The best shape of cluster for the extended Hubbard model on the zigzag ladder at n = 1

Spin-½ electrons move on an infinite one-dimensional lattice. The bonds are of two types:
  α (first neighbours): j–(j+1)
  β (second neighbours): j–(j+2)
Each site has four bonds.

  H = Σ_bonds [−t T_ij + V q_i q_j] + Σ_sites (U/2) q_i²,

with T_ij = Σ_σ (c†_iσ c_jσ + h.c.) and q_i = n_i − 1. Here t = 1, V = −0.5 and U = 12. There is n = 1 electron per site, and e is the ground-state energy per site.

Which of these clusters of four sites gives the highest lower bound on e?
  (a) 0 1 3 5
  (b) 0 2 3 5
  (c) 0 1 3 4
  (d) 0 1 2 4
  (e) 0 1 2 3

Bounds are rounded outwards (lower ones down, upper ones up), and a tiny safety margin can shift even round values. Gaps come from the printed numbers.

Averaging a ground state over the lattice's symmetries keeps its energy and gives equivalent terms equal means. So if a cluster operator h has the same total coefficient, for each type of term, as one cell of H − μ Σ q_i, then e = ⟨h⟩, which is at least the lowest level λ of h over all sectors of particle number and Sᶻ. Each bound has its own best μ, and a cluster's means refer to a mixture of the lowest states of h with the right density. A cell has one α bond and one β bond, so with the sites numbered as listed, equal weights are:
cluster | bonds | shape | weight of a bond (α, β) | of a site
(a) | α 12, β 23 34 | path | 1, 1/2 | 1/4
(b) | α 23, β 12 34 | path | 1, 1/2 | 1/4
(c) | α 12 34, β 23 | path | 1/2, 1 | 1/4
(d) | α 12 23, β 13 34 | triangle, one dangling site | 1/2, 1/2 | 1/4
(e) | α 12 23 34, β 13 24 | two triangles | 1/3, 1/2 | 1/4

Upper bounds come from trial states. Uncorrelated sites, filled at random so as to minimize just the on-site terms, have energy 0. A Hartree–Fock state in a quadrupled cell (local spins up to 0.48, hardly any net spin) gives e ≤ −0.2362. Matrix-product states of bond dimension 16, 40 and 100 give e ≤ −0.2865, −0.2987 and −0.2993. A gap is the distance from a lower bound to −0.2993, relative to the energy 0.2993 gained over the uncorrelated sites.

Each bound is at its best μ. N lists the particle numbers in one optimal mixture, with uncertified probabilities.
cluster | equal weights | optimized weights | gap | N | seconds
(a) | −1.2769 | −0.9601 | 221% | 3 (0.035), 4 (0.930), 5 (0.035) | <0.1
(b) | −1.1342 | −0.9196 | 207% | 4 | <0.1
(c) | −1.1342 | −0.9196 | 207% | 4 | <0.1
(d) | −0.7193 | −0.5131 | 71% | 4 | 0.1
(e) | −0.6487 | −0.6384 | 113% | 4 | <0.1

Cluster (d) is best after optimization, while with equal weights (e) is best. More bonds do not settle it: (e) has 5, against 4 in (d). Reweighting helps (a) most, by 0.3168.

The weights of (a), at μ = 0, round to
  h = −T_12 − 0.95 T_23 − 0.05 T_34 + 0.62 q_1² + 4.5 q_2² + 0.89 q_3² − 0.01 q_4² − 0.5 q_1 q_2 − 0.92 q_2 q_3 + 0.42 q_3 q_4.
With 0, 1, 2, … electrons the lowest levels are about 5.00, 1.36, −0.32, −0.959, −0.960, −0.959, −0.32, 1.36, 5.00. The proved minimum gives e ≥ −0.9603. A separate certificate, not shown, has less rounded coefficients, and its own minimum over all particle numbers gives −0.9601.

The weights of (e), at μ = 0, round to
  h = −0.61(T_12 + T_34)/2 − 0.39 T_23 − (T_13 + T_24)/2 + 0.64(q_1² + q_4²)/2 + 5.36(q_2² + q_3²)/2 − 0.43(q_1 q_2 + q_3 q_4)/2 − 0.07 q_2 q_3 − 0.5(q_1 q_3 + q_2 q_4)/2 − 0.11(q_1 + q_4)/2 + 0.11(q_2 + q_3)/2.
The levels are about 5.00, 2.29, 0.19, −0.26, −0.638, −0.33, 0.22, 2.40, 5.00. The proved minimum gives e ≥ −0.6384.

For (d), at μ = 0.58, h is the sum over rows of the coefficient times the average of the operators.
operators | equal share | mean at equal shares (uncertified) | optimized coefficient, rounded
T_ij on α bonds, total −1:
  T_12 | 1/2 | 1.05 | −0.45
  T_23 | 1/2 | 0.30 | −0.55
T_ij on β bonds, total −1:
  T_13 | 1/2 | 0.30 | −0.75
  T_34 | 1/2 | 1.06 | −0.25
q_i², total 6:
  q_1² | 1/4 | 0.10 | 1.07
  q_2² | 1/4 | 0.10 | 0.79
  q_3² | 1/4 | 0.11 | 4.13
  q_4² | 1/4 | 0.08 | 0.01
q_i q_j on α bonds, total −0.5:
  q_1 q_2 | 1/2 | −0.07 | −1.36
  q_2 q_3 | 1/2 | −0.02 | 0.86
q_i q_j on β bonds, total −0.5:
  q_1 q_3 | 1/2 | −0.02 | −1.49
  q_3 q_4 | 1/2 | −0.07 | 0.99
q_i, total −0.58:
  q_1 | 1/4 | −0.02 | −0.26
  q_2 | 1/4 | −0.02 | −0.12
  q_3 | 1/4 | 0.02 | −0.23
  q_4 | 1/4 | 0.01 | 0.03
The levels are about 5.58, 0.68, −0.10, −0.503, −0.514, −0.495, −0.16, −0.004, 4.42. The proved minimum gives e ≥ −0.5145. A separate certificate with less rounded coefficients gives −0.5131. Equal weights let ⟨T_34⟩ exceed ⟨T_13⟩ by 0.76, and the optimum brings both to about 0.60.

The gap 0.2138 of (d) splits among the terms of H by the difference of their uncertified means:
term | coefficient per site | mean in the bound | in the best trial state | part of the gap
T_ij on α bonds | −1 | 0.4501 | 0.2077 | 0.242
T_ij on β bonds | −1 | 0.5960 | 0.3633 | 0.233
q_i² | 6 | 0.0842 | 0.0435 | −0.244
q_i q_j on α bonds | −0.5 | −0.0281 | −0.0077 | −0.010
q_i q_j on β bonds | −0.5 | −0.0281 | −0.0134 | −0.007

Two shapes can share H, each adding its own λ. Pairing (d) with (e) gives −0.4865, and pairing it with (a), (b) or (c) gains nothing at this precision.

Result: −0.4865 ≤ e ≤ −0.2993, a gap of 63%. The lower bound comes from pairing (d) with (e), by a separate certificate that is not shown. The best mean-field energy found, −0.2362, is too high by 0.0631 to 0.2503.

With U and V set to zero, the optimized bounds become (a) −2.8285, (b) −2.8285, (c) −2.8285, (d) −2.0691 and (e) −2.0001, so now (e) is best.